The best order of 7 unequal parallel dipoles on a ring

7 classical particles move on a circle of radius 1: 2 of kind A (moment q = 1), 2 of kind B (moment q = 2), 1 of kind C (moment q = 3), 1 of kind D (moment q = 4) and 1 of kind E (moment q = 6). A pair at chord distance r adds qq′/r³. Find the order in the ground state, and enclose its energy E₀.

Bounds, including the cost of other orders, are rounded outwards (lower ones down, upper ones up), and the closest rival's energy down and its slack up. Percentages come from the printed bounds.

Clusters first. Each pair is best off diametrically opposite, which gives AA 1 × 0.125, AB 4 × 0.25, AC 2 × 0.375, AD 2 × 0.5, AE 2 × 0.75, BB 1 × 0.5, BC 2 × 0.75, BD 2 × 1, BE 2 × 1.5, CD 1 × 1.5, CE 1 × 2.25, DE 1 × 3. So E₀ ≥ 18.125. The sum of a triple's three such pair energies has the minimum (certified as below) AAB 0.943 (×2), AAC 1.286 (×1), AAD 1.616 (×1), AAE 2.255 (×1), ABB 1.503 (×2), ABC 2.027 (×4), ABD 2.531 (×4), ABE 3.503 (×4), ACD 3.387 (×2), ACE 4.675 (×2), ADE 5.805 (×2), BBC 3.057 (×1), BBD 3.771 (×1), BBE 5.142 (×1), BCD 4.918 (×2), BCE 6.659 (×2), BDE 8.108 (×2), CDE 10.221 (×1). Each pair lies in 5 triples, and dividing the total by 5 gives E₀ ≥ 26.31. The 35 clusters of 4, divided by 10, give 36.13. The 21 clusters of 5, divided by 10, give 47.94.

In a fixed cyclic order a pair's angle θ stays between 0 and 2π, and with r = 2 sin(θ/2) its energy has a second derivative of at least (3/32)qq′. Under shifts δ with Σqδ = 0, the pairs' Taylor terms ½ × (3/32)qq′(δ − δ′)² add up to (57/64)Σqδ², as Σq = 19. So trial angles with net torques G (per radian) bound their whole order by E ≥ E_trial − Σ (16/57)G²/q. Take ACBBDAE at 0, 45.7, 98, 145.7, 201.9, 251.3, 305.8 degrees. For each later particle, a row gives the distance, the pair energy and the torque on that particle, each calculated from the angles.
A₁ | 0.777, 6.4042, 22.797 | 1.509, 0.5816, 0.758 | 1.911, 0.2865, 0.133 | 1.964, 0.5283, −0.153 | 1.625, 0.233, −0.251 | 0.911, 7.9336, −23.255
C₂ | 0.881, 8.7612, 26.767 | 1.532, 1.6684, 2.1 | 1.957, 1.601, 0.506 | 1.95, 0.4044, −0.138 | 1.531, 5.0162, −6.325
B₃ | 0.809, 7.5634, 25.662 | 1.575, 2.0478, 2.404 | 1.946, 0.2714, 0.097 | 1.941, 1.6399, −0.609
B₄ | 0.942, 9.5698, 26.884 | 1.593, 0.4947, 0.563 | 1.97, 1.5698, 0.413
D₅ | 0.836, 6.8526, 22.348 | 1.575, 6.1435, 7.213
A₆ | 0.916, 7.8131, 22.755
particle | G | slack
A₁ | −0.029 | 0.00024
C₂ | −0.113 | 0.0012
B₃ | −0.029 | 0.00012
B₄ | 0.035 | 0.00017
D₅ | 0.08 | 0.00045
A₆ | −0.136 | 0.0052
E₇ | 0.192 | 0.0017
The rows' pair energies sum to 15.9672 + 17.4512 + 11.5225 + 11.6343 + 12.9961 + 7.8131. The minimum for ACBBDAE is therefore in [77.3753, 77.3845].

trial for ACBBDAE | lower | upper | gap/E₀
equal spacing | −83 | 79 | 209%
equilibrium rounded to 5° | 47 | 78 | 40%
equilibrium rounded to 1° | 76.0 | 77.4 | 1.8%
equilibrium rounded to 0.1° | 77.3753 | 77.3845 | 0.012%
Measured from the final upper bound, the cluster bounds leave 77%, 66%, 53% and 38%.

The closest rival, ABCBDAE, taken at 0, 41.17, 93.44, 146.01, 202.39, 251.75, 306.27, has the torques 0.003, 0.007, 0.004, 0.002, −0.009, 0.002, −0.01, so it can't go below its energy less its slack, 77.484 − 0.001 = 77.483. Certifying all 90 orders (up to rotation and reflection) at their equilibria, in interval arithmetic, took 0.2 s. The table has the lowest 14 and the highest two.
rank | order | spacings, each to the nearest degree | E, at least
1 | ACBBDAE | 46, 52, 48, 56, 49, 55, 54 | 77.3842
2 | ABCBDAE | 41, 52, 53, 56, 49, 55, 54 | 77.484
3 | ABDBCAE | 41, 56, 56, 53, 46, 54, 54 | 77.499
4 | ACBBEAD | 45, 52, 48, 62, 55, 49, 49 | 77.585
5 | ACADBBE | 46, 45, 48, 56, 48, 62, 54 | 77.609
6 | ABEACBD | 41, 62, 54, 46, 53, 56, 48 | 77.733
7 | ABDACBE | 41, 56, 48, 45, 53, 62, 54 | 77.735
8 | ABBCDAE | 41, 47, 52, 62, 49, 54, 54 | 77.774
9 | ABBDCAE | 41, 48, 56, 62, 46, 54, 54 | 77.788
10 | ABCBEAD | 41, 52, 53, 62, 54, 49, 48 | 77.800
11 | ABCADBE | 41, 52, 45, 48, 57, 63, 54 | 77.827
12 | ABCDBAE | 41, 52, 62, 56, 41, 54, 54 | 77.844
13 | ABEADBC | 41, 62, 54, 49, 56, 52, 45 | 77.882
14 | ABCAEBD | 41, 52, 46, 54, 63, 57, 48 | 77.902
89 | AABCDEB | 34, 40, 52, 61, 73, 61, 40 | 80.62
90 | AABCEDB | 34, 40, 52, 68, 72, 55, 40 | 80.89
The first equilibrium's energy is at most 77.3843. So 77.3842 ≤ E₀ ≤ 77.3843, and the ground state is ACBBDAE. Any inequivalent order costs at least 0.099 more, about 0.13% of E₀.